N-representability conditions along a potential curve: starting from 7 electrons in 6 orbitals of the methylthiyl radical

We compare three geometries.
A. The methylthiyl radical (CH₃S, SMILES C[S]). Its heavy atoms lie along y. Bond lengths in Å: C–H3, C–H5 1.09.
B. The methylthiyl radical, with its C–H3, C–H4 and C–H5 bonds stretched from 1.09 to 1.45 Å. Its heavy atoms lie along y.
C. The methylthiyl radical, with its C–H3, C–H4 and C–H5 bonds stretched from 1.09 to 1.75 Å. Its heavy atoms lie along y.

We keep 7 electrons in 6 atom-centred combinations of ROHF/cc-pVDZ orbitals of the doublet, and freeze the other 18. They are 1 = sp(C→H3), 2 = s(H3), 3 = sp(C→H5), 4 = s(H5), 5 = px(S), 6 = pz(S). At B, 5 = p(S). At C, 5 = p(S) and 6 = p′(S).

H = Σ h_pq E_pq + ½ Σ (pq|rs)(E_pq E_rs − δ_qr E_ps), where E_pq = a_p†a_q + b_p†b_q, and a and b annihilate up and down electrons. Our bounds are for this finite model, defined by these rounded integrals, with h_pq = h_qp, (pq|rs) = (qp|rs) = (rs|pq) and all others zero. Repulsion integrals under 4 were replaced by their mean field. All energies are in millihartree. H leaves out the nuclear repulsion and the frozen electrons' energy, which change with the geometry, so only the gaps can be compared between geometries. Each integral is given at A/B/C.
h11 = −2749/−2546/−2415, h22 = −2152/−1972/−1826, h33 = −2751/−2548/−2407, h44 = −2153/−1972/−1827, h55 = −2184/−2149/−2125, h66 = −2186/−2141/−2104, h12 = −405/−222/−135, h13 = −103/−90/−75, h14 = −58/−30/−23, h15 = 32/33/33, h16 = 56/62/69, h23 = −57/−28/−18, h24 = −31/−20/−10, h25 = −6/−3/−2, h26 = 0/3/5, h34 = −406/−225/−134, h35 = −49/−62/−67, h36 = 7/10/11, h45 = 7/1/0, h46 = 9/6/4, h56 = −1/−1/−1
(11|11) = 793/734/692, (11|22) = 497/413/357, (11|33) = 647/586/549, (11|44) = 378/311/271, (11|55) = 255/251/249, (11|66) = 259/254/251, (22|22) = 804/727/676, (22|33) = 378/310/270, (22|44) = 264/212/182, (22|55) = 205/190/179, (22|66) = 209/193/181, (33|33) = 794/734/686, (33|44) = 497/413/355, (33|55) = 257/254/253, (33|66) = 257/252/249, (44|44) = 803/725/673, (44|55) = 209/194/183, (44|66) = 205/189/177, (55|55) = 473/475/475, (55|66) = 421/420/416, (66|66) = 474/469/461
(12|12) = 16/12/10, (13|13) = 66/55/48, (14|14) = 6/4/0, (23|23) = 6/4/0, (34|34) = 16/12/10, (56|56) = 26/26/26
(11|12) = 5/−4/−8, (11|13) = 27/23/16, (11|14) = 19/13/10, (11|15) = 7/6/6, (11|16) = 9/5/0, (11|23) = 6/0/0, (11|24) = −6/0/0, (11|34) = −22/−22/−23, (11|35) = −7/0/0, (22|12) = 31/9/0, (22|13) = 23/15/9, (22|14) = 13/9/6, (22|23) = −18/−13/−9, (22|24) = −7/−4/0, (22|26) = 0/0/−5, (22|34) = −8/−6/−5, (22|36) = 4/0/0, (33|12) = −22/−22/−22, (33|13) = 27/23/17, (33|14) = 6/0/0, (33|16) = 7/4/0, (33|23) = 19/13/10, (33|24) = −5/0/0, (33|34) = 6/0/−8, (33|35) = −15/−12/−9, (33|36) = 0/−4/−6, (44|12) = −8/−6/−5, (44|13) = 23/15/11, (44|14) = −18/−13/−9, (44|23) = 13/9/6, (44|24) = −7/0/0, (44|34) = 31/10/0, (44|35) = −7/−4/0, (44|45) = 0/5/8, (55|13) = −12/−12/−12, (66|13) = −11/−11/−11
(12|13) = 7/0/0, (13|14) = −5/−5/−4, (13|16) = 4/0/0, (13|23) = −6/−5/−4, (13|34) = 7/0/0

We want one set of conditions that bounds the energy E of the lowest doublet well at all three geometries. Which are needed where? The variational 2-RDM (two-electron reduced density matrix) lower bound, or bootstrap, is a semidefinite program. Its unknowns are the one- and two-body moments (expectation values), and it minimizes ⟨H⟩ under conditions that the true state meets. The moments that it finds, the minimizer, need not be those of any state. They can be taken real, and averaged over spin rotations. For an open shell, averaging over rotations makes the program smaller but the bound weaker. We start with the sum rules ⟨N⟩ = 7, ⟨E_pq N⟩ = 7⟨E_pq⟩ and ⟨S²⟩ = ¾, and with ⟨O†O⟩ ≥ 0 for every O that removes two electrons (the P condition), adds two (Q) or moves one (G). At each step we try further conditions, going on to larger ones, up to a limit, if none gains much. We shortlist them by their results, and from that list keep the cheapest that lowers the largest gap at least two thirds as much as the best.

For orbital 1, say, α1 = a1†a1, β1 = b1†b1, α1′ = 1 − α1, n1 = E11, m1 = 2 − n1, q1 = n1 − 1, S1 is its spin, and z1 and s1 project on zero and single occupation. Numbers are computed in floating point unless they are called proved. Proved bounds are rounded outwards. Unproved energies and gains can be off by 1 in their last digit, as we round them so that they add up. Working uses the printed numbers, an expectation value given without working uses the unrounded moments, and a 0 may be a small number rounded.

The upper bounds come from trial states. Their main configurations are given as the number of electrons in each orbital, with their weights rounded down.
At A, the lowest doublet eigenvector is at −11057.854, with 111121 32.4%, 201121 15.2%, 112021 15.0%, 110221 8.3%, 021121 8.1%, 202021 6.2%.
At B, the lowest doublet eigenvector is at −10037.325, with 111121 38.2%, 201121 12.4%, 112021 12.1%, 110221 8.3%, 021121 8.1%, 200221 3.5%.
At C, the lowest doublet eigenvector is at −9438.891, with 111121 45.0%, 201121 10.4%, 112021 9.8%, 110221 7.6%, 021121 6.9%, 200221 2.5%.

Step 1. P, Q and G leave gaps of 1.884, 4.804 and 11.030.

We look at A. We show a few of the moments, rounded, in units of 10⁻⁴. We mostly pick ones that differ a lot from the trial state's, or that a test below depends on.
moment | meaning | trial state | minimizer
q6 | excess electrons in pz(S) | 175 | 264
s6 | pz(S) singly occupied | 9760 | 9673
S1·S6 | spin correlation of sp(C→H3) and pz(S) | −87 | −191
S2·S6 | spin correlation of s(H3) and pz(S) | 80 | 156
S3·S6 | spin correlation of sp(C→H5) and pz(S) | −2 | 28
E35 | an electron from px(S) to sp(C→H5) | 965 | 1006
E61 | an electron from sp(C→H3) to pz(S) | −1113 | −1199
Against the trial state, the minimizer changes the terms of H that move no electrons by −2.44. Among the others, it saves most on moving an electron from sp(C→H3) to pz(S) (−1.23), then an electron from px(S) to sp(C→H5) (−0.56), then a pair from sp(C→H3) to sp(C→H5) (−0.41).

We look at B.
moment | meaning | trial state | minimizer
q6 | excess electrons in pz(S) | 400 | 1771
s6 | pz(S) singly occupied | 9457 | 8120
q3m5 | excess electrons in sp(C→H5) times holes in p(S) | 192 | 374
S3·S5 | spin correlation of sp(C→H5) and p(S) | −77 | −226
E61 | an electron from sp(C→H3) to pz(S) | −1574 | −1881
Against the trial state, the minimizer changes the terms of H that move no electrons by −5.28. Among the others, it saves most on moving an electron from sp(C→H3) to pz(S) (−4.25), then an electron from p(S) to sp(C→H5) (−3.91).

To find the numbered tests, we scan thousands of simple inequalities at the minimizer, and pick a few that it breaks, favouring short ones with a large estimated gain.

(1) An odd number of electrons in sp(C→H5), s(H5) and p(S) leaves a net spin. With Y = q3 + q4 − m5 + 1 and T = S3 + S4 + S5, Y + 2Tz is odd, so its square is at least 1, and averaging over rotations gives 3Y² + 4T² ≥ 3.
⟨Y²⟩ = ⟨3 + 2 q3 + 2 q4 − m5 − s3 − s4 + 2 z5 + 2 q3q4 − 2 q3m5 − 2 q4m5⟩ = 30000 + 2(758) + 2(−531) − 1984 − 6386 − 6560 + 2(13) + 2(−3338) − 2(374) − 2(−2) = 8130
⟨T²⟩ = ⟨¾ s3 + ¾ s4 + ¾ s5 + 2 S3·S4 + 2 S3·S5 + 2 S4·S5⟩ = ¾(6386) + ¾(6560) + ¾(1957) + 2(−4690) + 2(−226) + 2(−27) ≈ 1291
⟨3Y² + 4T² − 3⟩ = 3(8130) + 4(1291) − 30000 = −446, which is impossible. The trial state gives 356. Mixing in 446/802 ≈ 56% of the trial state would repair it, so alone it can close at most that much of the gap.

We look at C.
moment | meaning | trial state | minimizer
q6 | excess electrons in p′(S) | 270 | 3175
s4 | s(H5) singly occupied | 7155 | 7356
s6 | p′(S) singly occupied | 9464 | 6683
q3m5 | excess electrons in sp(C→H5) times holes in p(S) | 316 | 737
E35 | an electron from p(S) to sp(C→H5) | 2107 | 2844
Against the trial state, the minimizer changes the terms of H that move no electrons by −11.71. Among the others, it saves most on moving an electron from p(S) to sp(C→H5) (−10.48), then an electron from sp(C→H3) to p′(S) (−7.27).

Erdahl's T1 condition is ⟨O†O + OO†⟩ ≥ 0 for any sum O of products of three annihilators. The three-body terms cancel.
(2) This tests the amplitude for moving an electron from p(S) to s(H5) with the T1 operators u = a3a4b4, v = b3a4a5 and w = a1b3a4, writing (u,v) for ⟨u†v + vu†⟩.
(u,u) = ⟨α3α4β4 + α3′α4′β4′⟩ = ⟨½ − ½ s4 + ½ q3q4⟩ = 89
(v,v) = ⟨β3α4α5 + β3′α4′α5′⟩ = ⟨¼ + ¼ q3 + ¼ q4 + ¼ q3q4 − ¼ q3m5 − ¼ q4m5 − ⅓ S3·S4 − ⅓ S3·S5 + ⅓ S4·S5⟩ = 3679
(w,w) = ⟨α1β3α4 + α1′β3′α4′⟩ = ⟨¼ + ¼ q1q3 + ¼ q1q4 + ¼ q3q4 − ⅓ S1·S3 + ⅓ S1·S4 − ⅓ S3·S4⟩ = 3227
(u,v) = ⟨−a3†b4†b3a5⟩ = ⟨−⅙ E45 − ⅙ E45q3 − ⅓ E35E43⟩ = −628
(u,w) = ⟨−a3†b4†b3a1⟩ = ⟨−⅙ E41 − ⅙ E41q3 − ⅓ E31E43⟩ = −262
(v,w) = ⟨−a1†a5 + a1†a5β3 + a1†a5α4⟩ = ⟨⅓ E15q3 + ⅙ E15q4 + ⅙ E35E13 − ⅙ E45E14⟩ = 125
For O = 13u + 2v + w, (O,O) = 169(89) + 4(3679) + 3227 + 52(−628) + 26(−262) + 4(125) = −5984, which is impossible. The trial state gives 1232. So alone it can close at most 5984/7216 ≈ 83% of the gap.

(3) X = m5 − q3 − q4, or 4 less the electrons in sp(C→H5), s(H5) and p(S), takes integer values, so X² ≥ X.
⟨X⟩ = ⟨m5 − q3 − q4⟩ = 3607 − 565 − (−244) = 3286
⟨X²⟩ = ⟨2 + m5 − s3 − s4 + 2 z5 + 2 q3q4 − 2 q3m5 − 2 q4m5⟩ = 20000 + 3607 − 6892 − 7356 + 2(44) + 2(−2465) − 2(737) − 2(5) = 3033
⟨½X(X − 1)⟩ = ½(3033) − ½(3286) = −126.5, which is impossible. The trial state gives 80. So alone it can close at most 126.5/206.5 ≈ 61% of the gap.

T2 is like T1, but for products of a creator followed by two annihilators. Braces limit O to some orbitals. Three sets in braces give the orbitals for each of O's three factors. Doublet or quartet limits O to that spin. We can ask that a few orbitals have a positive reduced density matrix, with only the electron numbers and spins that the other orbitals can complete. Its higher moments are new unknowns, shared with any other condition on those orbitals.
A condition's cost is its number of Lagrange multipliers: one for an equation or inequality, and r(r + 1)/2 for each spin block with r rows, which makes 2034 for P, Q and G. Its gain is the rise in the bound when we add it and solve again.
To search for good orbitals for a type of condition, we estimate the gains of many choices at one geometry, solve with up to three of the most promising, and list the best at that geometry. Other candidates may just take the orbitals of a numbered test. In all we solve with 18 conditions, and list 11.
condition | cost | gain at A | gain at B | gain at C | largest gap
(1) alone | 1 | 0.000 | 0.035 | 0.176 | 10.854
(2) alone | 1 | 0.000 | 0.000 | 0.677 | 10.353
(3) alone | 1 | 0.000 | 0.058 | 0.146 | 10.884
(3) for every choice of orbitals | 20 | 0.000 | 0.058 | 0.146 | 10.884
T1 on {3}{1,4}{4,5} | 34 | 0.029 | 0.190 | 0.983 | 10.047
quartet T2 on {3,4,5} | 45 | 0.029 | 0.136 | 0.254 | 10.776
density matrix of {3,4,5} | 104 | 0.131 | 0.418 | 0.848 | 10.182
density matrix of {1,2,6} | 104 | 0.116 | 0.354 | 0.857 | 10.173
quartet T2 on {1,2,3,4,5,6}†{3,5}{4,5} | 171 | 0.103 | 0.308 | 0.546 | 10.484
quartet T2 on {1,4,5}†{1,4,5}{3,4,5} | 171 | 0.144 | 0.378 | 0.982 | 10.048
T1 on {1,3,4,5} | 220 | 0.236 | 0.774 | 1.915 | 9.115
We keep T1 on {1,3,4,5}, and the gaps become 1.648, 4.030 and 9.115.

Step 2. The largest gap is at C.
moment | meaning | trial state | minimizer
q6 | excess electrons in p′(S) | 270 | 2585
s6 | p′(S) singly occupied | 9464 | 7228
E35 | an electron from p(S) to sp(C→H5) | 2107 | 2627
E15E61 | electrons from p(S) to sp(C→H3) and from sp(C→H3) to p′(S) | 17 | 1522
E25E62 | electrons from p(S) to s(H3) and from s(H3) to p′(S) | −553 | −13

(4) This tests the amplitude for moving an electron from p(S) to p′(S) with the T1 operators u = a1a2a6, v = a1a2a5 and w = a2a3a6.
(u,u) = ⟨α1α2α6 + α1′α2′α6′⟩ = ⟨¼ + ¼ q1q2 + ¼ q1q6 + ¼ q2q6 + ⅓ S1·S2 + ⅓ S1·S6 + ⅓ S2·S6⟩ = 68
(v,v) = ⟨α1α2α5 + α1′α2′α5′⟩ = ⟨¼ + ¼ q1 + ¼ q2 + ¼ q1q2 − ¼ q1m5 − ¼ q2m5 + ⅓ S1·S2 + ⅓ S1·S5 + ⅓ S2·S5⟩ = 218
(w,w) = ⟨α2α3α6 + α2′α3′α6′⟩ = ⟨¼ + ¼ q2q3 + ¼ q2q6 + ¼ q3q6 + ⅓ S2·S3 + ⅓ S2·S6 + ⅓ S3·S6⟩ = 2675
(u,v) = ⟨−a6†a5 + a6†a5α1 + a6†a5α2⟩ = ⟨−⅙ E65 + ⅙ E65q1 + ⅙ E65q2 − ⅙ E15E61 − ⅙ E25E62⟩ = −192
(u,w) = ⟨a3†a1 − a3†a1α2 − a3†a1α6⟩ = ⟨⅙ E31 − ⅙ E31q2 − ⅙ E31q6 + ⅙ E21E32 + ⅙ E61E36⟩ = −31
(v,w) = ⟨−a3†a6†a5a1⟩ = ⟨−⅙ E31E65 + ⅙ E61E35⟩ = −448
For O = 6u + 5v + w, (O,O) = 36(68) + 25(218) + 2675 + 60(−192) + 12(−31) + 10(−448) = −5799, which is impossible. The trial state gives 4138. So alone it can close at most 5799/9937 ≈ 58% of the gap.

T2′ extends T2 by letting each of its two squares add its own single annihilators, on any of the same orbitals, to O.
We solve with 23 conditions, and list 10.
condition | cost | gain at A | gain at B | gain at C | largest gap
(4) alone | 1 | 0.000 | 0.061 | 0.305 | 8.810
quartet T2 on {3,4,5} | 45 | 0.003 | 0.018 | 0.009 | 9.106
quartet T2 on {1,2,6} | 45 | 0.031 | 0.024 | 0.001 | 9.114
T1 on {2}{1,3}{5,6} | 46 | 0.021 | 0.159 | 0.460 | 8.655
doublet T1 on {1}{1,2,5}{2,5,6} | 66 | 0.005 | 0.133 | 0.447 | 8.668
T2′ on {1,2} | 81 | 0.000 | 0.000 | 0.000 | 9.115
density matrix of {1,2,6} | 104 | 0.108 | 0.211 | 0.483 | 8.632
T1 on {1,2,3,6} | 220 | 0.032 | 0.133 | 0.566 | 8.549
doublet T1 on {1,2}{1,3}{2,3,4,5,6} | 435 | 0.672 | 1.106 | 2.154 | 6.961
T2 on {1,2,5,6}†{3,4}{4,5} | 484 | 0.094 | 0.199 | 0.195 | 8.920
We keep doublet T1 on {1,2}{1,3}{2,3,4,5,6}, and the gaps become 0.976, 2.924 and 6.961.

Step 3. The largest gap is at C.
moment | meaning | trial state | minimizer
q6 | excess electrons in p′(S) | 270 | 2173
s6 | p′(S) singly occupied | 9464 | 7640
E35 | an electron from p(S) to sp(C→H5) | 2107 | 2554
E15E61 | electrons from p(S) to sp(C→H3) and from sp(C→H3) to p′(S) | 17 | 1214
E25E62 | electrons from p(S) to s(H3) and from s(H3) to p′(S) | −553 | −22

(5) This tests the amplitude for moving an electron from p(S) to p′(S) with the T1 operators u = a1a2a6, v = a1a2a5 and w = a2a3a5.
(u,u) = ⟨α1α2α6 + α1′α2′α6′⟩ = ⟨¼ + ¼ q1q2 + ¼ q1q6 + ¼ q2q6 + ⅓ S1·S2 + ⅓ S1·S6 + ⅓ S2·S6⟩ = 66
(v,v) = ⟨α1α2α5 + α1′α2′α5′⟩ = ⟨¼ + ¼ q1 + ¼ q2 + ¼ q1q2 − ¼ q1m5 − ¼ q2m5 + ⅓ S1·S2 + ⅓ S1·S5 + ⅓ S2·S5⟩ = 231
(w,w) = ⟨α2α3α5 + α2′α3′α5′⟩ = ⟨¼ + ¼ q2 + ¼ q3 + ¼ q2q3 − ¼ q2m5 − ¼ q3m5 + ⅓ S2·S3 + ⅓ S2·S5 + ⅓ S3·S5⟩ = 2240
(u,v) = ⟨−a6†a5 + a6†a5α1 + a6†a5α2⟩ = ⟨−⅙ E65 + ⅙ E65q1 + ⅙ E65q2 − ⅙ E15E61 − ⅙ E25E62⟩ = −180
(u,w) = ⟨−a1†a6†a5a3⟩ = ⟨−⅙ E13E65 + ⅙ E63E15⟩ = 58
(v,w) = ⟨−a3†a1α2 + a3†a1α5′⟩ = ⟨−⅙ E31 − ⅙ E31q2 + ⅙ E31m5 + ⅙ E21E32 + ⅙ E35E51⟩ = −411
For O = 8u + 6v + w, (O,O) = 64(66) + 36(231) + 2240 + 96(−180) + 16(58) + 12(−411) = −6504, which is impossible. The trial state gives 3586. So alone it can close at most 6504/10090 ≈ 64% of the gap.

We solve with 21 conditions, and list 9.
condition | cost | gain at A | gain at B | gain at C | largest gap
(5) alone | 1 | 0.000 | 0.028 | 0.096 | 6.865
density matrix of {3,4,5} | 104 | 0.034 | 0.163 | 0.307 | 6.654
T1 on {3,4,5,6} | 220 | 0.020 | 0.074 | 0.140 | 6.821
quartet T2 on {1,3,4,5} | 300 | 0.061 | 0.182 | 0.430 | 6.531
T2 on {1,2,4,5,6}†{3}{1,4,5} | 585 | 0.062 | 0.136 | 0.251 | 6.710
T2 on {1,3,4,5,6}†{4}{1,3,5} | 585 | 0.047 | 0.139 | 0.330 | 6.631
T1 on {1,2,3,5,6} | 875 | 0.087 | 0.384 | 0.738 | 6.223
quartet T2 on {1,3,4,5,6}†{1,3,4,6}{2,3,4,6} | 1275 | 0.221 | 0.480 | 0.881 | 6.080
T1 on {1,2,6}{1,2,4,6}{2,3,4,5,6} | 1411 | 0.395 | 1.035 | 2.059 | 4.902
We keep T1 on {1,2,6}{1,2,4,6}{2,3,4,5,6}, and the gaps become 0.581, 1.889 and 4.902.

Step 4. The largest gap is at C.
moment | meaning | trial state | minimizer
m5 | holes in p(S) | 716 | 2949
q6 | excess electrons in p′(S) | 270 | 2532
s6 | p′(S) singly occupied | 9464 | 7288
E35 | an electron from p(S) to sp(C→H5) | 2107 | 2533
E61 | an electron from sp(C→H3) to p′(S) | −2231 | −2514

We solve with 17 conditions, and list 8.
condition | cost | gain at A | gain at B | gain at C | largest gap
quartet T2 on {1,2,3,4,5,6}†{1,4,5}{3,4,5} | 666 | 0.073 | 0.221 | 0.413 | 4.489
T1 on {1,2,3,4,5} | 875 | 0.127 | 0.239 | 0.485 | 4.417
T2 on {1,3,4,5}†{3,4}{1,3,5} | 1200 | 0.011 | 0.106 | 0.282 | 4.620
doublet T1 on {1,3,4}{1,2,3,4}{2,3,4,5,6} | 1275 | 0.173 | 0.368 | 0.861 | 4.041
quartet T2 on {1,2,3,4,5} | 1275 | 0.093 | 0.219 | 0.454 | 4.448
density matrices of {1,3,4,5} and {2,3,4,5} | 1692 | 0.286 | 0.738 | 1.638 | 3.264
all of T1 | 2695 | 0.259 | 0.681 | 1.635 | 3.267
T2′ on {1,3,4,5,6}†{3,4}{1,3,4,5} | 2810 | 0.063 | 0.304 | 0.829 | 4.073
We keep the density matrices of {1,3,4,5} and {2,3,4,5}, and the gaps become 0.295, 1.151 and 3.264.

Step 5. The largest gap is at C.
moment | meaning | trial state | minimizer
m5 | holes in p(S) | 716 | 2266
q6 | excess electrons in p′(S) | 270 | 1829
s6 | p′(S) singly occupied | 9464 | 7963
E35 | an electron from p(S) to sp(C→H5) | 2107 | 2360
E61 | an electron from sp(C→H3) to p′(S) | −2231 | −2471

We solve with 13 conditions, and list 8.
condition | cost | gain at A | gain at B | gain at C | largest gap
quartet T2 on {1,2,5,6} | 300 | 0.000 | 0.001 | 0.001 | 3.263
density matrix of {1,2,5,6} | 846 | 0.019 | 0.213 | 0.726 | 2.538
quartet T2 on {1,2,3,4,6} | 1275 | 0.048 | 0.117 | 0.122 | 3.142
T2 on {1,2,3,4,5,6}†{1,2,4}{1,2,4} | 1656 | 0.000 | 0.000 | 0.003 | 3.261
doublet T1 | 2485 | 0.070 | 0.320 | 0.888 | 2.376
all of T1 | 2695 | 0.074 | 0.323 | 0.895 | 2.369
quartet T2 | 4095 | 0.102 | 0.388 | 0.820 | 2.444
T2 on {1,2,3,4,6}†{1,2,3,4}{1,2,3,4,6} | 8535 | 0.056 | 0.173 | 0.262 | 3.002
We keep the density matrix of {1,2,5,6}, and the gaps become 0.276, 0.938 and 2.538.

Step 6. The largest gap is at C.
moment | meaning | trial state | minimizer
m5 | holes in p(S) | 716 | 1862
q6 | excess electrons in p′(S) | 270 | 1474
s6 | p′(S) singly occupied | 9464 | 8281
E35 | an electron from p(S) to sp(C→H5) | 2107 | 2305
E61 | an electron from sp(C→H3) to p′(S) | −2231 | −2393

condition | cost | gain at A | gain at B | gain at C | largest gap
quartet T2 on {1,2,3,4,5,6}†{1,3,4,6}{2,3,4,6} | 1830 | 0.060 | 0.124 | 0.137 | 2.401
doublet T1 | 2485 | 0.065 | 0.240 | 0.716 | 1.822
all of T1 | 2695 | 0.067 | 0.242 | 0.721 | 1.817
T2 on {1,2,3,4,5,6}†{1,2,3,4}{1,2,3,4} | 5322 | 0.009 | 0.016 | 0.037 | 2.501
T2 on {1,2,3,5,6}†{1,2,6}{1,2,3,5,6} | 6600 | 0.008 | 0.027 | 0.059 | 2.479
We keep doublet T1, and the gaps become 0.211, 0.698 and 1.822.

The non-parallelity error, the largest gap less the smallest, has gone from 9.146 to 1.611. For comparison, P, Q and G would leave 0.322, 1.208 and 3.267 with all of T1 at a cost of 2695, or 0.018, 0.116 and 0.482 with all of T2′ at a cost of 30201.

For the member of the multiplet with Sz = S, which S₊ annihilates, instead of the average over rotations, P, Q and G alone would cost 5772 and leave an energy gap of 1.309 at A, 2.752 at B and 6.053 at C.

For the conditions that we kept, the Lagrange multipliers write H as a constant plus terms with nonnegative expectation values (a sum-of-squares certificate, too long to print). Rounding them and the trial states, checking in exact arithmetic and rounding the result outwards proves −11058.066 ≤ E(A) ≤ −11057.854, −10038.023 ≤ E(B) ≤ −10037.325 and −9440.714 ≤ E(C) ≤ −9438.891.
Evaluating the certificate in the trial state shows where the remaining gap at C is, rounded so as to add up: 0.011 in P, 0.201 in Q, 0.603 in G, 0.026 in T1 on {1,2,6}{1,2,4,6}{2,3,4,5,6}, 0.179 in the density matrices of {1,3,4,5} and {2,3,4,5}, 0.255 in the density matrix of {1,2,5,6} and 0.547 in doublet T1. The other conditions have under 0.001 each.